Moment hierarchy for the spin-1/2 Heisenberg model on a bond-depleted simple cubic lattice, J = (1, 1, 1)

Spins 1/2 sit on an infinite simple cubic lattice with 1/9 of its bonds removed. Its 3D cell has three sites (A, B1, B2), and B2(−1,0,−1) is B2 shifted by (−1,0,−1) cells. Each cell's eight bonds form three symmetry classes:
class 1, J₁ = 1: B1–B2(−1,0,−1), B1–B2(0,−1,−1) (making chains)
class 2, J₂ = 1: A–B1(1,0,0), A–B1(0,1,0), A–B2(−1,0,0), A–B2(0,−1,0) (making one-dimensional strands)
class 3, J₃ = 1: A–B1, A–B2 (making three-site paths)
H = Σ J Sᵢ·Sⱼ counts each bond once, with ħ = 1. Bound the ground-state energy per site, e.

Bounds and proved ranges are rounded outwards (lower ends down, upper ends up), and a tiny safety margin can shift even round values. Gaps and percentages come from the printed numbers.

Let c₁, c₂, c₃ be the means of ⟨S·S⟩ over each class. Then e = (2/3)c₁ + (4/3)c₂ + (2/3)c₃. Squares give a first bound. Their four-spin terms cancel by S×S = iS, and an unbonded pair is given its extreme S·S.
Let S be A's spin, and L₂ the sum over B1(1,0,0), B1(0,1,0), B2(−1,0,0), B2(0,−1,0) and L₃ the sum over B1, B2. For U = −4S − 0.5 L₂ − 0.5 L₃ + iS×(L₂ + L₃) and V = 2 + S·(L₂ + L₃),
  0 ≤ U†·U + V² = 16 + 14S·L₂ + 14S·L₃ + L₂² + 2L₂·L₃ + L₃².
On average S·L₂ = 4c₂, S·L₃ = 2c₃, L₂² ≤ 6, L₂·L₃ ≤ 2 and L₃² ≤ 2, so 56c₂ + 28c₃ ≥ −28.
Let S be B1's spin, and L₁ the sum over B2(−1,0,−1), B2(0,−1,−1), L₂ the sum over A(−1,0,0), A(0,−1,0) and L₃ the spin of A. For U = −3.2 S − 0.5 L₁ − 0.4 L₂ − 0.4 L₃ + iS×(L₁ + 0.8 L₂ + 0.8 L₃) and V = 1.6 + S·(L₁ + 0.8 L₂ + 0.8 L₃),
  0 ≤ U†·U + V² = 10.24 + 10.8 S·L₁ + 8.96 S·L₂ + 8.96 S·L₃ + L₁² + 1.6 L₁·L₂ + 1.6 L₁·L₃ + 0.64 L₂² + 1.28 L₂·L₃ + 0.64 L₃².
On average S·L₁ = 2c₁, S·L₂ = 2c₂, S·L₃ = c₃, L₁² ≤ 2, L₁·L₂ ≤ 1, L₁·L₃ ≤ 0.5, L₂² ≤ 2, L₂·L₃ ≤ 0.5 and L₃² = 0.75, so 21.6 c₁ + 17.92 c₂ + 8.96 c₃ ≥ −17.04.
Multiplying by 0.01393 and 0.03086 and adding gives e ≥ −0.9159 + R, with the remainder R = 0.0001 c₁ + 0.00025 c₂ + 0.00013 c₃ (rounded away from zero). Since c₁ ≥ −3/4, c₂ ≥ −3/4 and c₃ ≥ −3/4, R ≥ −0.00036. So e ≥ −0.9163.

Any state bounds e from above. These repeat a unit along the given cell vectors, perhaps with commuting or disjoint gates on top, so that interval arithmetic can evaluate them on the infinite lattice.
optimized unit | repeated by | e ≤
six unentangled spins | (1,0,0) (0,1,0) (0,0,2) | −0.6666
six spins with 16 commuting gates exp(−iθSᶻSᶻ), one a bond, in local axes | (1,0,0) (0,1,0) (0,0,2) | −0.8019
one 16-site and one 8-site cluster | (2,−2,0) (1,1,0) (0,0,2) | −0.7517
one 16-site and one 8-site cluster joined by six 4-site gates | (2,−2,0) (1,1,0) (0,0,2) | −0.7932

The matrix ⟨P†Q⟩ over any list of operators is positive semidefinite in every state. A ground state averaged over symmetries keeps its energy, so entries can be equated under translations and 4 point operations, and many vanish or coincide by spin symmetries and time reversal. Optimizing over the remaining entries, or moments, is a semidefinite program, whose dual certificate is verified in interval arithmetic. Lists are centred on A and B1, with 1 included, and reach is the sum of an operator's sites' distances from the centre, in bonds. For example, with A, B1(1,0,0), B1 as sites 0 to 2, the matrix's real part, summed over components, includes
P \ Q | S₀ | S₁ | S₂ | iS₀×S₁ | iS₀×S₂
S₀ | 3/4 | c₂ | c₃ | −c₂ | −c₃
S₁ | c₂ | 3/4 | ⟨S₁·S₂⟩ | c₂ | 0
S₂ | c₃ | ⟨S₁·S₂⟩ | 3/4 | 0 | c₃
iS₀×S₁ | −c₂ | c₂ | 0 | 3/8 − (1/2)c₂ | (1/2)⟨S₁·S₂⟩
iS₀×S₂ | −c₃ | 0 | c₃ | (1/2)⟨S₁·S₂⟩ | 3/8 − (1/2)c₃

rung | operators added (how many at each centre) | moments | e ≥ | relative gap to −0.8019 | uncertified c₁, c₂, c₃ | seconds
1 | Sᵢ to reach 1 (7+6) | 14 | −2.0001 | 149% | −0.75, −0.75, −0.75 | <0.1
2 | Sᵢ to reach 2 (23+23) | 69 | −2.0001 | 149% | −0.75, −0.75, −0.75 | <0.1
3 | Sᵢ·Sⱼ on bonds to reach 1 (6+5) | 69 | −1.2858 | 60% | −0.50, −0.48, −0.48 | <0.1
4 | Sᵢ×Sⱼ on bonds to reach 3 (30+28) | 358 | −0.8969 | 12% | −0.36, −0.33, −0.33 | 0.1
5 | rank-2 SᵢSⱼ on bonds to reach 1 (6+5) | 358 | −0.8969 | 12% | −0.36, −0.33, −0.33 | 0.1
6 | products of spins two steps apart to reach 2 (93+81) | 1274 | −0.8588 | 7.1% | −0.35, −0.32, −0.31 | 1
7 | three-spin products to reach 2 (60+40) | 1274 | −0.8578 | 7.0% | −0.34, −0.32, −0.31 | 1
8 | Sᵢ to reach 3 (59+58); Sᵢ·Sⱼ on bonds to reach 5 (92+95); rank-2 SᵢSⱼ on bonds to reach 3 (30+28); three-spin products to reach 3 (156+132) | 4345 | −0.8491 | 5.9% | −0.34, −0.31, −0.31 | 29
Rank 2 is the symmetric traceless part of the tensor product, and pairs two steps apart get all three products. Three-spin products live on connected triples, as Sᵢ(Sⱼ·Sₖ) and Sᵢ·(Sⱼ×Sₖ). The levels of a three-arm star require c₂ + 2c₃ ≥ −1.25, but rungs 1, 2 and 3 have −2.25, −2.25 and −1.44. Rung 4 has −0.99.

Starting from rung 7's −0.8578, each group of operators is either dropped or extended by one shell, and the extensions' gains were used to choose rung 8:
operators | e ≥ if dropped | next reach (how many) | moments | e ≥ if extended
Sᵢ | −0.8748 | 3 (59+58) | 1934 | −0.8508
Sᵢ·Sⱼ on bonds | −0.8578 | 3 (30+28) | 1635 | −0.8572
Sᵢ×Sⱼ on bonds | −0.8748 | not run | – | –
rank-2 SᵢSⱼ on bonds | −0.8578 | 3 (30+28) | 1635 | −0.8578
products of spins two steps apart | −0.8806 | not run | – | –
three-spin products | −0.8588 | 3 (156+132) | 1635 | −0.8524
Dropping products of spins two steps apart costs most, 0.0228 or 41% of that rung's gap. Of the extensions that were run, that of Sᵢ gains most, 0.007 or 13% of that rung's gap. Adding Sᵢ·Sⱼ on bonds gained 0.7143 at first, but none of that is lost by dropping them now.

Rung 8 raises the −0.9163 worked out above to −0.8491, with a separate certificate that isn't printed. So −0.8491 ≤ e ≤ −0.8019, which is 0.1353 to 0.1825 below the unentangled state's −0.6666. Quantum Monte Carlo on 1152 sites at temperature 1/40 gives an uncertified −0.8189 ± 0.0001, 64% of the way from the lower bound to the upper. Minimizing and maximizing a mean under rung 7 and e ≤ −0.8019 bounds it too.
symmetry-averaged mean | rung 8, uncertified | best trial state | proved range
c₁ | −0.338 | −0.312 | −0.414 to −0.223
c₂ | −0.313 | −0.297 | −0.365 to −0.216
c₃ | −0.309 | −0.297 | −0.433 to −0.145
S·S on A–A(1,0,0) (2 steps) | 0.214 | not run | ≥ 0.041
S·S on A–B1(0,0,1) (2 steps) | 0.219 | not run | ≥ 0.064
S·S on A–A(0,0,1) (3 steps) | −0.206 | not run | −0.462 to 0.152
S·S on A–B1(1,1,0) (3 steps) | −0.212 | not run | not run
S·S on A–B1(1,1,1) (4 steps) | 0.222 | not run | not run

At other values of J₃, rung 7 and a state with commuting gates, its repeating unit and angles chosen afresh for each row, give these bounds, beside the rung's uncertified means:
J₃ | e ≥ | e ≤ | relative gap | c₁ | c₂ | c₃ | S·S on A–A(1,0,0)
0.25 | −0.7306 | −0.6729 | 8.6% | −0.35 | −0.35 | −0.18 | 0.17
0.5 | −0.7658 | −0.7114 | 7.6% | −0.35 | −0.34 | −0.24 | 0.20
0.75 | −0.8087 | −0.7544 | 7.2% | −0.35 | −0.33 | −0.28 | 0.21
1.25 | −0.9120 | −0.8532 | 6.9% | −0.34 | −0.30 | −0.34 | 0.21
1.5 | −0.9705 | −0.9082 | 6.9% | −0.33 | −0.29 | −0.36 | 0.21
2 | −1.0977 | −1.0273 | 6.9% | −0.33 | −0.26 | −0.40 | 0.20